Order of two Bloch levels at k = (1/2, 1/2, 0) in a body-centred orthorhombic lattice with space group I222

A particle in the infinite continuum has H = −∇² + V, with

V = 0.5 C₁ + 0.3 C₂ + 0.5 C₃
C₁ = cos x cos y
C₂ = cos y cos z
C₃ = sin x sin 2y sin z

The coordinates are the phases bᵢ·r of the conventional cell's reciprocal basis, so ∇² = ∂x² + 0.75∂y² + 1.25∂z², with energies in units of ħ²b₁²/2m. Reciprocal vectors G = (h, j, l) have integer entries with h + j + l even, and |G|² = h² + 0.75j² + 1.25l².

At Bloch vector k = (1/2, 1/2, 0), sector A is odd under (x, y, z) → (−x, −y, z). Sector B is even under (−x, −y, z). Bound their lowest levels, E_A and E_B, and Δ = E_B − E_A.

Bounds are rounded outwards (lower ones down, upper ones up). Percentages, and bounds on Δ for this V, come from the printed numbers.

Term by term V ≥ −(0.5×1 + 0.3×1 + 0.5×1) = −1.3, and subdividing the cell proves V ≥ v = −0.801.

Sector A has symmetrized waves of kinetic energy 0.4375, 1.6875, 1.6875, …, of which 17 are needed.

function | kinetic energy t | mean square
f₁ = sin(x/2 + y/2) | 0.4375 | 1/2
f₂ = sin(x/2 − y/2) sin z | 1.6875 | 1/4
f₃ = sin(x/2 − y/2) cos z | 1.6875 | 1/4
f₄ = sin(x/2 − 3y/2) | 1.9375 | 1/2
f₅ = sin(3x/2 − y/2) | 2.4375 | 1/2
f₆ = sin(x/2 + 3y/2) sin z | 3.1875 | 1/4
f₇ = sin(x/2 + 3y/2) cos z | 3.1875 | 1/4
f₈ = sin(3x/2 + y/2) sin z | 3.6875 | 1/4
f₉ = sin(3x/2 + 3y/2) | 3.9375 | 1/2
f₁₀ = sin(x/2 + 5y/2) | 4.9375 | 1/2
f₁₁ = sin(3x/2 − 3y/2) sin z | 5.1875 | 1/4
f₁₂ = sin(x/2 − 5y/2) sin z | 6.1875 | 1/4
f₁₃ = sin(x/2 − 5y/2) cos z | 6.1875 | 1/4
f₁₄ = sin(3x/2 − 5y/2) | 6.9375 | 1/2
f₁₅ = sin(3x/2 + 5y/2) sin z | 8.1875 | 1/4
f₁₆ = sin(x/2 + 7y/2) sin z | 10.6875 | 1/4
f₁₇ = sin(3x/2 − 7y/2) sin z | 12.6875 | 1/4

C₁f₁ = −(1/4) f₁ − (1/4) f₄ + (1/4) f₅ + (1/4) f₉
C₂f₁ = (1/2) f₃ + (1/2) f₇
C₃f₁ = (1/4) f₆ + (1/4) f₁₁ − (1/4) f₁₂ − (1/4) f₁₅
Vf₁ = −0.125 f₁ + 0.15 f₃ − 0.125 f₄ + 0.125 f₅ + 0.125 f₆ + 0.15 f₇ + 0.125 f₉ + 0.125 f₁₁ − 0.125 f₁₂ − 0.125 f₁₅
C₁f₄ = −(1/4) f₁ + (1/4) f₅ − (1/4) f₁₀ + (1/4) f₁₄
C₂f₄ = (1/2) f₃ + (1/2) f₁₃
C₃f₄ = −(1/4) f₂ − (1/4) f₈ + (1/4) f₁₆ + (1/4) f₁₇
Vf₄ = −0.125 f₁ − 0.125 f₂ + 0.15 f₃ + 0.125 f₅ − 0.125 f₈ − 0.125 f₁₀ + 0.15 f₁₃ + 0.125 f₁₄ + 0.125 f₁₆ + 0.125 f₁₇

So f₁ has energy θ = 0.4375 − 0.125 = 0.3125, and squared couplings (after normalization) w₃ = 0.15²/2 = 0.01125, w₄ = 0.125² = 0.015625, w₅ = 0.125² = 0.015625, w₆ = 0.125²/2 = 0.0078125, w₇ = 0.15²/2 = 0.01125, w₉ = 0.125² = 0.015625, w₁₁ = 0.125²/2 = 0.0078125, w₁₂ = 0.125²/2 = 0.0078125 and w₁₅ = 0.125²/2 = 0.0078125. Orthogonal to f₁ and f₄, H ≥ t + v ≥ 1.6875 − 0.801 = 0.8865. So E = 0.2501 is a lower bound if the Schur complement of H − E on f₁ and f₄ is nonnegative. Each other function lowers that by at most the product of its couplings over t + v − E, which leaves 1/2 × [[a, b], [b, c]], with
a = 0.0624 − 0.01125/0.6364 − 0.015625/1.3864 − 0.0190625/2.1364 − 0.015625/2.8864 − 0.0078125/4.1364 − 0.0078125/5.1364 − 0.0078125/7.1364 ≥ 0.01461
c = 1.6874 − 0.0190625/0.6364 − 0.015625/1.3864 − 0.0078125/2.6364 − 0.015625/3.8864 − 0.01125/5.1364 − 0.015625/5.8864 − 0.0078125/9.6364 − 0.0078125/11.6364 ≥ 1.63286
|b| = |−0.125 − 0.01125/0.6364 − 0.015625/1.3864| ≤ 0.15395
As a > 0 and ac ≥ b², E_A ≥ 0.2501. From above, f₁ + u f₄ has energy (0.3125 − 0.25 u + 1.9375 u²)/(1 + u²), and u = 0.076 gives E_A ≤ 0.3030.

Sector B starts at t = 0.4375, 1.6875, 1.6875, …, of which 17 are needed.

function | t | mean square
g₁ = cos(x/2 + y/2) | 0.4375 | 1/2
g₂ = cos(x/2 − y/2) cos z | 1.6875 | 1/4
g₃ = cos(x/2 − y/2) sin z | 1.6875 | 1/4
g₄ = cos(x/2 − 3y/2) | 1.9375 | 1/2
g₅ = cos(3x/2 − y/2) | 2.4375 | 1/2
g₆ = cos(x/2 + 3y/2) cos z | 3.1875 | 1/4
g₇ = cos(x/2 + 3y/2) sin z | 3.1875 | 1/4
g₈ = cos(3x/2 + y/2) sin z | 3.6875 | 1/4
g₉ = cos(3x/2 + 3y/2) | 3.9375 | 1/2
g₁₀ = cos(x/2 + 5y/2) | 4.9375 | 1/2
g₁₁ = cos(3x/2 − 3y/2) sin z | 5.1875 | 1/4
g₁₂ = cos(x/2 − 5y/2) cos z | 6.1875 | 1/4
g₁₃ = cos(x/2 − 5y/2) sin z | 6.1875 | 1/4
g₁₄ = cos(3x/2 − 5y/2) | 6.9375 | 1/2
g₁₅ = cos(3x/2 + 5y/2) sin z | 8.1875 | 1/4
g₁₆ = cos(x/2 + 7y/2) sin z | 10.6875 | 1/4
g₁₇ = cos(3x/2 − 7y/2) sin z | 12.6875 | 1/4

C₁g₁ = (1/4) g₁ + (1/4) g₄ + (1/4) g₅ + (1/4) g₉
C₂g₁ = (1/2) g₂ + (1/2) g₆
C₃g₁ = −(1/4) g₇ + (1/4) g₁₁ + (1/4) g₁₃ − (1/4) g₁₅
Vg₁ = 0.125 g₁ + 0.15 g₂ + 0.125 g₄ + 0.125 g₅ + 0.15 g₆ − 0.125 g₇ + 0.125 g₉ + 0.125 g₁₁ + 0.125 g₁₃ − 0.125 g₁₅
C₁g₄ = (1/4) g₁ + (1/4) g₅ + (1/4) g₁₀ + (1/4) g₁₄
C₂g₄ = (1/2) g₂ + (1/2) g₁₂
C₃g₄ = (1/4) g₃ − (1/4) g₈ − (1/4) g₁₆ + (1/4) g₁₇
Vg₄ = 0.125 g₁ + 0.15 g₂ + 0.125 g₃ + 0.125 g₅ − 0.125 g₈ + 0.125 g₁₀ + 0.15 g₁₂ + 0.125 g₁₄ − 0.125 g₁₆ + 0.125 g₁₇

Here θ = 0.4375 + 0.125 = 0.5625, and w₂ = 0.15²/2 = 0.01125, w₄ = 0.125² = 0.015625, w₅ = 0.125² = 0.015625, w₆ = 0.15²/2 = 0.01125, w₇ = 0.125²/2 = 0.0078125, w₉ = 0.125² = 0.015625, w₁₁ = 0.125²/2 = 0.0078125, w₁₃ = 0.125²/2 = 0.0078125 and w₁₅ = 0.125²/2 = 0.0078125. Keeping g₁ and g₄, with E = 0.4944 below 1.6875 − 0.801:
a = 0.0681 − 0.01125/0.3921 − 0.015625/1.1421 − 0.0190625/1.8921 − 0.015625/2.6421 − 0.0078125/3.8921 − 0.0078125/4.8921 − 0.0078125/6.8921 ≥ 0.005
c = 1.4431 − 0.0190625/0.3921 − 0.015625/1.1421 − 0.0078125/2.3921 − 0.015625/3.6421 − 0.01125/4.8921 − 0.015625/5.6421 − 0.0078125/9.3921 − 0.0078125/11.3921 ≥ 1.36665
|b| = |0.125 − 0.01125/0.3921 − 0.015625/1.1421| ≤ 0.08263
As a > 0 and ac ≥ b², E_B ≥ 0.4944. From above, g₁ + u g₄ has energy (0.5625 + 0.25 u + 1.9375 u²)/(1 + u²), and u = −0.09 gives E_B ≤ 0.5513.

So far 0.1914 ≤ Δ ≤ 0.3012, which already puts A lower. Now let P project on a sector's n functions of least kinetic energy, listed above or not. Ritz's upper bound ignores the rest. Schur's lower bound keeps the couplings to them, but lowers V to −0.801 among them. Aronszajn's lowers W = V + 0.801 ≥ 0 to WP(PWP)⁻¹PW, and also bounds the second level, which Temple's inequality needs.

sector | n | Ritz (upper) | Schur | Aronszajn | Temple | (upper − best lower)/splitting | time
A | 1 | 0.313 | 0.247 | 0.252 | 0.137 | 24% | 4 ms
A | 3 | 0.304 | 0.251 | 0.256 | 0.194 | 19% | 4 ms
A | 7 | 0.2774 | 0.2672 | 0.2674 | 0.2448 | 4.0% | 4 ms
A | 17 | 0.2701 | 0.2687 | 0.2687 | 0.2625 | 0.55% | 6 ms
A | 38 | 0.268923 | 0.268898 | 0.268899 | 0.268694 | 0.0095% | 9 ms
A | 87 | 0.26890041 | 0.26890007 | 0.26890007 | 0.26889499 | 0.00013% | 21 ms
B | 1 | 0.563 | 0.477 | 0.483 | 0.251 | 32% | 4 ms
B | 3 | 0.554 | 0.498 | 0.502 | 0.412 | 21% | 4 ms
B | 7 | 0.531 | 0.519 | 0.519 | 0.494 | 4.8% | 5 ms
B | 17 | 0.5222 | 0.5210 | 0.5210 | 0.5154 | 0.48% | 6 ms
B | 38 | 0.521187 | 0.521163 | 0.521163 | 0.520956 | 0.0095% | 9 ms
B | 87 | 0.52116567 | 0.52116528 | 0.52116528 | 0.52115929 | 0.00015% | 21 ms

Hence 0.25226487 ≤ Δ ≤ 0.25226560, and A is lower. Among all the levels at this k (uncertified), E_A is band 1 and E_B is band 2.

First-order perturbation theory gives Δ = 0.25. Second order gives 0.3125 − 0.01125/1.25 − 0.015625/1.5 − 0.015625/2 − 0.0190625/2.75 − 0.015625/3.5 − 0.0078125/4.75 − 0.0078125/5.75 − 0.0078125/7.75 ≈ 0.26986 for A, which is provably too high, by about 0.38% of |Δ|. For B it gives 0.5625 − 0.01125/1.25 − 0.015625/1.5 − 0.015625/2 − 0.0190625/2.75 − 0.015625/3.5 − 0.0078125/4.75 − 0.0078125/5.75 − 0.0078125/7.75 ≈ 0.51986, which is provably too low, by about 0.52% of |Δ|.

By Hellmann–Feynman, ⟨C⟩ is a level's slope in that term's amplitude. The means in the converged states are uncertified, and the last column is proved.

term | mean in f₁ | in state A | in g₁ | in state B | Δ without the term
C₁ | −1/4 | −0.34 | 1/4 | 0.16 | [−0.000001, 0.000001]
C₂ | 0 | −0.10 | 0 | −0.07 | [0.248, 0.249]
C₃ | 0 | −0.02 | 0 | −0.03 | [0.253, 0.254]